Levels of a sum of two powers, bounded by its classical partition function

In the continuum in three dimensions, H = −∇² + V(r) (ħ = 1, mass ½), with V(r) = r³ + 15√r. Bound the lowest level E for ℓ = 0, 1, 2, 4, 6, 9 and 10, from integrals of the Boltzmann factor e^(−tV). Errors, in brackets, are relative to the kinetic energy.

Bounds are rounded outwards (lower ones down, upper ones up). Errors come from the printed numbers, unless stated otherwise.

Dividing out r^ℓ makes each of these levels a ground state in D = 3 + 2ℓ dimensions. There the classical partition function is Z = cJ/t^(D/2), with J = ∫r^(D−1) e^(−tV) dr and c = 2^(1−D)/Γ(D/2). Golden–Thompson gives e^(−tE) ≤ Z for every t (Symanzik's bound). One can instead bound the kinetic energy by the density's entropy (log-Sobolev), and then use Gibbs' variational principle. That raises the bound to E ≥ (D ln(e/2) − ln Z)/t, which is exact for an oscillator. For comparison, Hardy's inequality gives E ≥ min[V + 0.25(D − 2)²/r²]. From above, ψ = e^(−tV/2) has the energy ⟨V⟩ + 0.25t²⟨V′²⟩, where V′ = 7.5/√r + 3r². Integrals are enclosed in interval arithmetic, and errors are measured from the middle of a validated node count's interval.

For ℓ = 0, D = 3, c = 1/(2√π) and 16.652 < E < 16.653, with a kinetic energy near 3.89.
- Hardy's inequality gives the minimum of V + 0.25/r², at r ≈ 0.34, so E ≥ 10.94 (147%).
- Symanzik, at t = 0.46: J ≈ 0.001564 and ln Z ≈ −6.561, so E ≥ 14.26 (62%).
- Log-Sobolev, at t = 0.38: J ≈ 0.004001, so tE is at least about 0.921 + 5.335, and E ≥ 16.46 (4.9%). Numerically, Gibbs' step causes 84% of the unrounded error.
- The trial state, at t = 0.31: ⟨V⟩ ≈ 14.080 and ⟨V′²⟩ ≈ 155.68, so E ≤ 17.83 (30%).

The log-Sobolev bound in the other sectors:
ℓ | c | t | J | ln Z | lower
1 | 1/(12√π) | 0.44 | 0.00090813 | −8.0089 | 21.689 (1.3%)
2 | 1/(120√π) | 0.46 | 0.00068035 | −9.9349 | 26.267 (0.38%)
4 | 1/(30240√π) | 0.478 | 0.00159761 | −13.26874 | 34.8203 (0.036%)
6 | 1/(17297280√π) | 0.477 | 0.0134222 | −15.99748 | 43.1871 (0.025%)
9 | 1/(670442572800√π) | 0.47 | 1.08292 | −19.79617 | 55.829 (0.056%)
10 | 1/(28158588057600√π) | 0.465 | 6.3402 | −20.8886 | 60.099 (0.059%)

The other two lower bounds, the trial state's upper bound, and the true level with its uncertified kinetic energy:
ℓ | Hardy | Symanzik | trial state | E between | ⟨T⟩
1 | 17.41 (77%) | 18.55 (57%) | 22.19 (7.5%) | 21.7648 and 21.7649 | 5.69
2 | 22.19 (54%) | 22.17 (55%) | 26.47 (2.3%) | 26.2960 and 26.2961 | 7.55
4 | 30.7 (36%) | 28.7 (53%) | 34.853 (0.25%) | 34.82441 and 34.82442 | 11.5
6 | 38.9 (27%) | 34.9 (53%) | 43.207 (0.10%) | 43.19096 and 43.19097 | 15.7
9 | 51.4 (20%) | 44.1 (52%) | 55.877 (0.16%) | 55.8416 and 55.8417 | 22.4
10 | 55.6 (18%) | 47.1 (52%) | 60.158 (0.18%) | 60.1135 and 60.1136 | 24.8

Hardy beats Symanzik for ℓ = 2, 4, 6, 9 and 10, but never beats log-Sobolev here.